A one-dimensional mixture of three Bose gases with contact repulsion

Spinless particles fill an infinite line, with ħ = 1, total density 1 and pair potentials λc δ(x − x′). We bound the ground-state energy per particle, E, at λ = 0.02, 0.2, 1 and 5.

Species | Density | Mass | c with A | c with B | c with C
A (boson) | 0.1 | 1 | 2 | 1 | 0
B (boson) | 0.6 | 0.5 | 1 | 4 | 4
C (boson) | 0.3 | 0.5 | 0 | 4 | 8

Bounds on E and e(γ) are rounded outwards (lower ones down, upper ones up). Gaps come from the printed numbers.

A Lieb–Liniger gas of density n, inverse mass μ and coupling g has the energy density μn³e(γ)/2, with γ = g/(μn). Here e rises from γ at weak coupling to π²/3, and is enclosed from its integral equation, at the unrounded γ. The lowest state of any symmetry is bosonic, so this is a lower bound for any set of species that share μ and g. Split H into such pieces, where the μ's of those that hold a species add to at most its 1/mass, and the g's of those that hold a pair to at most its λc. The pieces' energies add to a lower bound.

λ | Piece | n | μ | g | γ | e(γ) ≥ | Energy
0.02 | BC | 0.9 | 1.55 | 0.08 | 0.0573 | 0.05173 | 0.029226
0.02 | A | 0.1 | 1 | 0.04 | 0.400 | 0.3029 | 0.000151
0.02 | C | 0.3 | 0.45 | 0.08 | 0.593 | 0.4214 | 0.002560
So E ≥ 0.03193. Unused coupling: AB 0.02.
0.2 | BC | 0.9 | 1.73 | 0.8 | 0.514 | 0.3744 | 0.23609
0.2 | A | 0.1 | 1 | 0.4 | 4.00 | 1.584 | 0.00079
0.2 | C | 0.3 | 0.27 | 0.8 | 9.88 | 2.301 | 0.00839
So E ≥ 0.2452. Unused coupling: AB 0.2.
1 | BC | 0.9 | 2 | 4 | 2.22 | 1.1249 | 0.8201
1 | A | 0.1 | 1 | 2 | 20.0 | 2.7241 | 0.0014
So E ≥ 0.821. Unused coupling: AB 1, CC 4.
5 | BC | 0.9 | 2 | 20 | 11.1 | 2.3836 | 1.7376
5 | A | 0.1 | 1 | 10 | 100 | 3.1621 | 0.0016
So E ≥ 1.739. Unused coupling: AB 5, CC 20.

From above, a group of species shares one Lieb–Liniger wavefunction, with μ averaged over its particles and g over its pairs. Groups that overlap are independent, and add the mean field λc n n′ for each two of their species. Separate domains divide the line; n is then the density inside one, and its energy is weighted by its share.

λ | Group | Domain (share) | n | μ | g | γ | e(γ) ≤ | Energy
0.02 | A | 1 (1) | 0.1 | 1 | 0.04 | 0.400 | 0.3030 | 0.000152
0.02 | BC | 1 (1) | 0.9 | 2 | 4/45 | 0.0494 | 0.04489 | 0.032725
Mean field adds 0.001200, so E ≤ 0.03408.
0.2 | A | 1 (1) | 0.1 | 1 | 0.4 | 4.00 | 1.585 | 0.00079
0.2 | BC | 1 (1) | 0.9 | 2 | 8/9 | 0.494 | 0.3622 | 0.26404
Mean field adds 0.01200, so E ≤ 0.2769.
1 | A | 1 (1) | 0.1 | 1 | 2 | 20.0 | 2.7243 | 0.0014
1 | BC | 1 (1) | 0.9 | 2 | 40/9 | 2.47 | 1.2025 | 0.8766
Mean field adds 0.0600, so E ≤ 0.938.
5 | A | 1 (0.35) | 2/7 | 1 | 10 | 35.0 | 2.9451 | 0.0120
5 | C | 1 (0.35) | 6/7 | 2 | 40 | 23.3 | 2.7945 | 0.6159
5 | B | 2 (0.65) | 12/13 | 2 | 20 | 10.8 | 2.3667 | 1.2100
So E ≤ 1.838.

Method | λ = 0.02 | λ = 0.2 | λ = 1 | λ = 5
E ≥, pieces of one species (0.08 s per λ) | 0.01878 | 0.1350 | 0.379 | 0.653
E ≥, pieces of up to two species (0.04 s) | 0.03193 | 0.2452 | 0.821 | 1.739
E ≥, pieces of up to three species (0.04 s) | 0.03193 | 0.2452 | 0.821 | 1.739
E ≤, all independent | 0.03439 | 0.2911 | 1.160 | 4.554
E ≤, one group | 0.03435 | 0.2839 | 0.988 | 2.185
E ≤, all apart | 0.04329 | 0.3441 | 1.121 | 2.281
E ≤, best grouping | 0.03408 | 0.2769 | 0.938 | 1.838
best gap/upper bound | 6.3% | 11% | 12% | 5.4%